Bound states of a waveguide link with two leads

· · · A →
· · B C ·
D E F G H
I J K · ↓
· · L · ·

The lettered columns are 2, 3, 3, 3 and 2 wide, and the rows, from the top, 3, 2, 2, 2 and 2 high. Each arrow continues its row or column to infinity. With hard walls, bound the eigenvalues λₙ of −∇² below the continuum.

Bounds are rounded outwards (lower ones down, upper ones up). Gaps and binding energies come from the printed numbers.

The leads are 2 and 3 wide, so the continuum's edge is π²/9 = 1.096623. Hersch's method gives each shared border its own number p, and adds p∫ψ² over that border to the energy on one side and −p∫ψ² on the other, which changes nothing in total. Each piece then separates into intervals with these Robin coefficients at their ends (∞ at walls), and λ₁ is at least the lowest piece's level. The table gives each interval's two coefficients and its ground state, with rounded constants and coordinates measured within the piece, and adds up the exact levels, each rounded down.

piece | x ends: ground state | y ends: ground state | level ≥
A | (∞, 0.78): sin(0.784x) | (−0.45, ∞): sinh(0.354(3−y)) | 0.615 − 0.126 = 0.489
B | (∞, −0.07): sin(0.475x) | (−0.31, ∞): sin(0.514(2−y)) | 0.225 + 0.264 = 0.489
C | (0.07, ∞): sin(0.565(3−x)) | (0, 0.45): cos(0.414y) | 0.318 + 0.171 = 0.489
D | (∞, −0.56): sinh(0.304x) | (−0.02, ∞): sin(0.772(2−y)) | −0.093 + 0.596 = 0.503
E | (0.56, −0.4): sinh(0.386x + 0.85) | (0.03, ∞): sin(0.804(2−y)) | −0.149 + 0.646 = 0.497
F | (0.4, 0.4): cos(0.470x − 0.71) | (0.28, 0.31): cos(0.518y − 0.50) | 0.220 + 0.267 = 0.487
G | (−0.4, 1.03): sinh(0.357(3−x) + 0.36) | (∞, 0): sin(πy/4) | −0.128 + 0.616 = 0.488
H | (−1.03, ∞): sinh(0.992(2−x)) | (1.41, ∞): sin(1.22(2−y)) | −0.984 + 1.476 = 0.492
I | (∞, −0.59): sinh(0.374x) | (∞, 0.02): sin(0.798y) | −0.140 + 0.636 = 0.496
J | (0.59, −0.34): sinh(0.308x + 0.58) | (∞, −0.03): sin(0.766y) | −0.095 + 0.586 = 0.491
K | (0.34, ∞): sin(0.678(3−x)) | (0.85, −0.28): sin(0.184y + 0.21) | 0.460 + 0.033 = 0.493
L | (∞, ∞): sin(πx/3) | (∞, −0.85): sinh(0.777y) | 1.096 − 0.605 = 0.491

The lead at A, with p = −0.78, has π²/9 − 0.78² ≥ 0.488 and the lead at H, with p = −1.41, has π²/4 − 1.41² ≥ 0.479. So λ₁ ≥ 0.479.

Cutting off a lead 1.5 widths down with a Robin wall of coefficient κ leaves a tail that costs at least its threshold minus κ². So λₙ is at least the smaller of that and the cut region's n-th level, which finite elements bound by Lehmann–Goerisch. The same functions, with tails that decay at the rate κ, give upper bounds. Binding is the edge minus the upper bound.

n | widest lead's κ | lower | upper | binding/edge | gap/binding
1 | 0.7197 | 0.578476 | 0.578489 | 47.2% | 0.0025%
2 | 0.5433 | 0.801304 | 0.801316 | 26.9% | 0.0041%
3 | 0.246 | 1.03604 | 1.03608 | 5.52% | 0.066%

Neumann cuts at the arrows' tails (Robin ones in narrower leads) leave level 4 at or above 1.163, so exactly three levels lie below the edge. The maps give the trial probabilities in percent (uncertified), with the sign of ψ, or ± where both signs matter.

n = 1, with under 1% in the leads:
 ·  ·  ·  1  ·
 ·  · 10  8  ·
 1 10 34  7 <1
 1 10 17  ·  ·
 ·  ·  1  ·  ·

n = 2, with 1% in the leads:
  ·   ·   ·  +9   ·
  ·   ·  +7 +24   ·
 −2 −14  ±6 +12  <1
 −2 −16  −6   ·   ·
  ·   ·  −1   ·   ·

n = 3, with 18% in the leads (rounding makes the sum 101%):
  ·   ·   · +24   ·
  ·   ·  −2  +7   ·
 +6 +11  −9  ±1  <1
 +6 +11  −5   ·   ·
  ·   ·  −1   ·   ·